Particular solutions in a convex hexagon

The vertices are A(0, 0), B(4, 0), C(5, 1), D(4, 2), E(3, 2) and F(1, 1), anticlockwise. Enclose the lowest eigenvalues of the continuum −∇² with hard walls.

Bounds are rounded outwards (lower ones down, upper ones up), and the relative error ε is rounded up.

In polar coordinates about a corner, with θ = 0 on the next side and continuous across the polygon, write [ν] = J_ν(1.95r) sin νθ. If ν is a multiple of 180°/angle, this vanishes on both adjacent sides. The sum u of the terms below solves −∇²u = 1.95²u exactly, and is fitted to be small on the walls. Every fit starts from an accurate finite-element estimate of the level.

corner | angle | terms | r, θ at (3.2, 1) | value there
A | 45° | −3.18[4] | 3.353, 17.4° | −0.795
B | 135° | 2.38[4/3] − 0.44[8/3] − 0.06[4] | 1.281, 83.7° | 1.265
C | 90° | −0.73[2] + 1.43[4] | 1.800, 45.0° | −0.334
D | 135° | 1.88[4/3] − 0.03[8/3] + 1.51[4] | 1.281, 51.3° | 0.876
E | 153.43° | 0.46[1.173] + 0.11[2.346] + 0.01[3.519] | 1.020, 74.7° | 0.258
F | 161.57° | 0.87[1.114] − 1.8[2.228] − 0.21[3.342] + 3.1[4.456] | 2.200, 135.0° | −0.268

side | u at its midpoint, corner by corner | proved bound on its size along the side
AB | −0.301 − 0.526 + 0.008 + 0.823 = 0.004 | 0.042
BC | 0.3426 + 0.6834 − 0.0520 − 0.9648 = 0.0092 | 0.015
CD | 0.8373 + 0.4170 + 0.0321 − 1.2760 = 0.0104 | 0.011
DE | 0.198 + 0.169 + 0.082 − 0.437 = 0.012 | 0.021
EF | −0.656 − 0.234 + 0.479 + 0.408 = −0.003 | 0.031
FA | −0.1204 + 0.0784 + 0.0559 − 0.0138 = 0.0001 | 0.021

On the disc of radius 0.95 about (3.2, 1), the angular mean of u is 1.002 J₀(1.95r), whose square integrates to 1.002²π×0.95²(J₀² + J₁²), with J₀ = 0.309 and J₁ = 0.582 at the rim. So ‖u‖ ≥ 1.11. Then ε = (wall maximum)√area/‖u‖ ≤ 0.042√6.5/1.11 ≤ 0.097, and Moler–Payne puts a level between 1.95²/(1 ± ε), in [3.46, 4.22]. It is λ₁, since finite elements prove λ₂ ≥ 6.76. Longer sums, with the wavenumber refitted, give:

terms | relative error ε | lower | upper | time
24 | 0.0033 | 3.843 | 3.870 | 0.3 s
32 | 0.00012 | 3.85611 | 3.85705 | 0.3 s
40 | 2.8×10⁻⁵ | 3.85646 | 3.85669 | 0.4 s
48 | 4.9×10⁻⁶ | 3.856558 | 3.856597 | 0.5 s

With one corner left out and all 40 terms placed at the others, ε is 0.026 without B (ν = 4/3), 0.026 without E (ν = 1.173), 0.017 without D (ν = 4/3), 0.0054 without F (ν = 1.114), 2.3×10⁻⁵ without A (ν = 4) and 2.2×10⁻⁵ without C (ν = 2).

Higher levels are enclosed in the same way, and numbered by finite-element bounds on their neighbours.

level | the one before ≤ | the next ≥ | ε, 48 terms | enclosure
2 | 3.86 | 10.1 | 1.9×10⁻⁵ | 6.80960 to 6.80987
3 | 6.81 | 12.0 | 7.2×10⁻⁵ | 10.3020 to 10.3036
4 | 10.4 | 14.4 | 1.8×10⁻⁵ | 12.19912 to 12.19957